Intermediate Hamiltonians for the Hellmann pseudopotential in two dimensions

In the continuum in two dimensions, H = −½∇² + V(r) in atomic units, with V(r) = −1/r + 2e^(−2r)/r. Bound the lowest level E with |m| = 1 and with |m| = 2, by splitting off a solvable Coulomb Hamiltonian H₀ and projecting the rest on N functions. Errors, in brackets, are relative to the binding energy.

Bounds are rounded outwards (lower ones down, upper ones up), and the Sturmians' κ and Z in the safe direction. Errors come from the printed numbers.

Write H = H₀ + W with W > 0. By Cauchy–Schwarz, W ≥ Σ|i⟩(B⁻¹)ᵢⱼ⟨j| for any N functions, where Bᵢⱼ = ⟨i|1/W|j⟩. Bazley takes H₀'s lowest eigenstates, so the levels are bounded below by those of an N×N matrix, but capped at the first level of H₀ that is left out. Ritz's upper bound uses ⟨i|W|j⟩ in place of B⁻¹. Integrals and eigenvalues are enclosed in interval arithmetic, and errors are measured from the middle of a validated node count's interval. The tables give that matrix's lowest eigenvalue, the cap, and the resulting bounds.

For |m| = 1, −0.18738693 < E < −0.18738692, and the next level is between −0.07204 and −0.07203. The base potential −1.05/r leaves W = 0.05/r + 2e^(−2r)/r. H₀'s levels begin −0.245, −0.0882 and −0.045, and its first two reduced radial functions are r^(3/2) e^(−7r/10) and (1 − 7r/25)r^(3/2) e^(−21r/50). In the first, ⟨1/W⟩ ≈ 47.6790, whose inverse 0.0209736 replaces ⟨W⟩ = 43477/491300 ≈ 0.0884938. For N = 2, with normalized functions, B ≈ [[47.67898, −24.43153], [−24.43153, 170.0836]] and B⁻¹ ≈ [[0.0226400, 0.00325211], [0.00325211, 0.00634661]].
N | matrix's lowest | cap | lower | Ritz | lower, next level
1 | −0.22403 | −0.0882 | −0.225 (20%) | −0.156 (17%) | −0.0882 (22%)
2 | −0.2224 | −0.045 | −0.223 (19%) | −0.168 (10%) | −0.0818 (14%)
3 | −0.2219 | −49/1800 | −0.222 (18%) | −0.170 (9.3%) | −0.0814 (13%)
4 | −0.2217 | −441/24200 | −0.222 (18%) | −0.171 (8.7%) | −0.0813 (13%)
6 | −0.2215 | −0.0098 | −0.222 (18%) | −0.172 (8.2%) | −0.0811 (13%)

The deeper base −4.5/r, tuned for N = 6, has the levels −4.5, −1.62 and −81/98. In its lowest state, ⟨1/W⟩ ≈ 0.1686009, whose inverse 5.93117 replaces ⟨W⟩ = 139/16 = 8.6875. For N = 2, with normalized functions, B ≈ [[0.168601, −0.0724019], [−0.0724019, 0.563632]] and B⁻¹ ≈ [[6.27744, 0.806375], [0.806375, 1.87779]].
N | matrix's lowest | cap | lower | Ritz | lower, next level
1 | 1.431 | −1.62 | −1.62 (765%) | 4.19 (2340%) | −1.62 (2150%)
2 | −0.0903 | −81/98 | −0.827 (341%) | −0.024 (87%) | −0.827 (1050%)
3 | −0.18443 | −0.5 | −0.500 (167%) | −0.1810 (3.4%) | −0.500 (594%)
4 | −0.187780 | −81/242 | −0.335 (79%) | −0.18693 (0.24%) | −0.335 (365%)
6 | −0.187800 | −0.18 | −0.18780 (0.22%) | −0.18700 (0.21%) | −0.180 (150%)
The cap sets the lower bound on E at N = 1, 2, 3 and 4.

Bound Coulomb states are not complete, but the Sturmians Sₙ, which are r^(3/2) e^(−κr) times Laguerre polynomials orthonormal in the weight 1/r, are. With a base −Z/r, they make H₀ + ½κ² diagonal, with entries κ(n + 1.5) − Z for n = 0, 1, …. Projecting W on Sₙ/r then proves E ≥ −½κ² if that diagonal plus B⁻¹ is positive, and no omitted entry is negative. Any Z ≥ 1 keeps W positive, and Z is taken about as large as the omitted entries allow. The Ritz column uses its own κ, at which −½κ² is its result. For N = 1, κ = 0.6162 and Z = 1.54 give the entries −0.6157 and 0.0005, and B⁻¹ ≈ 0.615806 lifts the first to 0.00011. For N = 2, κ = 0.61308 and Z = 2.1 give the entries −1.18038, −0.5673 and 0.04578. Then B ≈ [[0.8423934, −0.06673372], [−0.06673372, 0.8320572]], and the sum [[0.0143044, 0.0958176], [0.0958176, 0.642225]] has determinant 5.6×10⁻⁶.
N | κ | Z | lower | Sturmian Ritz | time
1 | 0.6162 | 1.54 | −0.1899 (1.3%) | −0.1782 (4.9%) | 40 ms
2 | 0.61308 | 2.1 | −0.18794 (0.30%) | −0.1849 (1.3%) | 80 ms
3 | 0.61239 | 2.7 | −0.18752 (0.071%) | −0.18659 (0.43%) | 0.1 s
4 | 0.612236 | 3.3 | −0.187417 (0.016%) | −0.18714 (0.13%) | 0.2 s
6 | 0.6121903 | 4.5 | −0.1873885 (0.00084%) | −0.187368 (0.010%) | 0.4 s
From below, three Sturmians beat the best result with six bound states.

For |m| = 2, −0.07944917 < E < −0.07944916, and the next level is between −0.040572 and −0.040571. With the base −1.05/r, H₀'s levels begin −0.0882, −0.045 and −49/1800, and its first two reduced radial functions are r^(5/2) e^(−21r/50) and (1 − 3r/25)r^(5/2) e^(−3r/10). In the first, ⟨1/W⟩ ≈ 142.091, whose inverse 0.00703774 replaces ⟨W⟩ ≈ 0.00916058. For N = 2, with normalized functions, B ≈ [[142.091, −48.7254], [−48.7254, 313.978]] and B⁻¹ ≈ [[0.00743332, 0.00115356], [0.00115356, 0.00336395]].
N | matrix's lowest | cap | lower | Ritz | lower, next level
1 | −0.08116 | −0.045 | −0.0812 (2.2%) | −0.07903 (0.53%) | −0.0450 (11%)
2 | −0.080801 | −49/1800 | −0.0809 (1.8%) | −0.07921 (0.30%) | −0.0417 (2.8%)
3 | −0.08069 | −441/24200 | −0.0807 (1.6%) | −0.07925 (0.25%) | −0.04140 (2.0%)
4 | −0.08063 | −441/33800 | −0.0807 (1.6%) | −0.07926 (0.24%) | −0.04133 (1.9%)
6 | −0.08059 | −441/57800 | −0.0806 (1.4%) | −0.07927 (0.23%) | −0.04127 (1.7%)

The deeper base −3.3/r, tuned for N = 6, has the levels −0.8712, −1089/2450 and −121/450. In its lowest state, ⟨1/W⟩ ≈ 0.972595, whose inverse 1.02818 replaces ⟨W⟩ ≈ 1.27736. For N = 2, with normalized functions, B ≈ [[0.9725951, −0.3409358], [−0.3409358, 2.169694]] and B⁻¹ ≈ [[1.08811, 0.170981], [0.170981, 0.487762]].
N | matrix's lowest | cap | lower | Ritz | lower, next level
1 | 0.1570 | −1089/2450 | −0.445 (460%) | 0.407 (612%) | −0.445 (997%)
2 | −0.06167 | −121/450 | −0.269 (239%) | −0.0519 (35%) | −0.269 (563%)
3 | −0.078820 | −0.18 | −0.180 (127%) | −0.0781 (1.7%) | −0.180 (344%)
4 | −0.0794854 | −1089/8450 | −0.1289 (62%) | −0.079392 (0.072%) | −0.1289 (218%)
6 | −0.0794878 | −0.0753633 | −0.079488 (0.049%) | −0.079396 (0.067%) | −0.0754 (86%)
The cap sets the lower bound on E at N = 1, 2, 3 and 4.

With Sturmians, the entries are κ(n + 2.5) − Z. For N = 1, κ = 0.3988 and Z = 1.39 give the entries −0.393 and 0.0058, and B⁻¹ ≈ 0.393025 lifts the first to 0.000025. For N = 2, κ = 0.398689 and Z = 1.79 give the entries −0.7932775, −0.3945885 and 0.0041005. Then B ≈ [[1.26053938, −0.00827184040], [−0.00827184040, 1.25245027]], and the sum [[0.000068077, 0.0052397], [0.0052397, 0.40388]] has determinant 4.0×10⁻⁸.
N | κ | Z | lower | Sturmian Ritz | time
1 | 0.3988 | 1.39 | −0.079521 (0.090%) | −0.079397 (0.066%) | 40 ms
2 | 0.398689 | 1.79 | −0.079477 (0.035%) | −0.079413 (0.046%) | 0.1 s
3 | 0.39866 | 2.1 | −0.079465 (0.020%) | −0.079424 (0.032%) | 0.2 s
4 | 0.39864 | 2.5 | −0.0794570 (0.0099%) | −0.079431 (0.023%) | 0.3 s
6 | 0.3986256 | 3.3 | −0.0794512 (0.0026%) | −0.0794417 (0.0094%) | 0.4 s
From below, two Sturmians beat the best result with six bound states.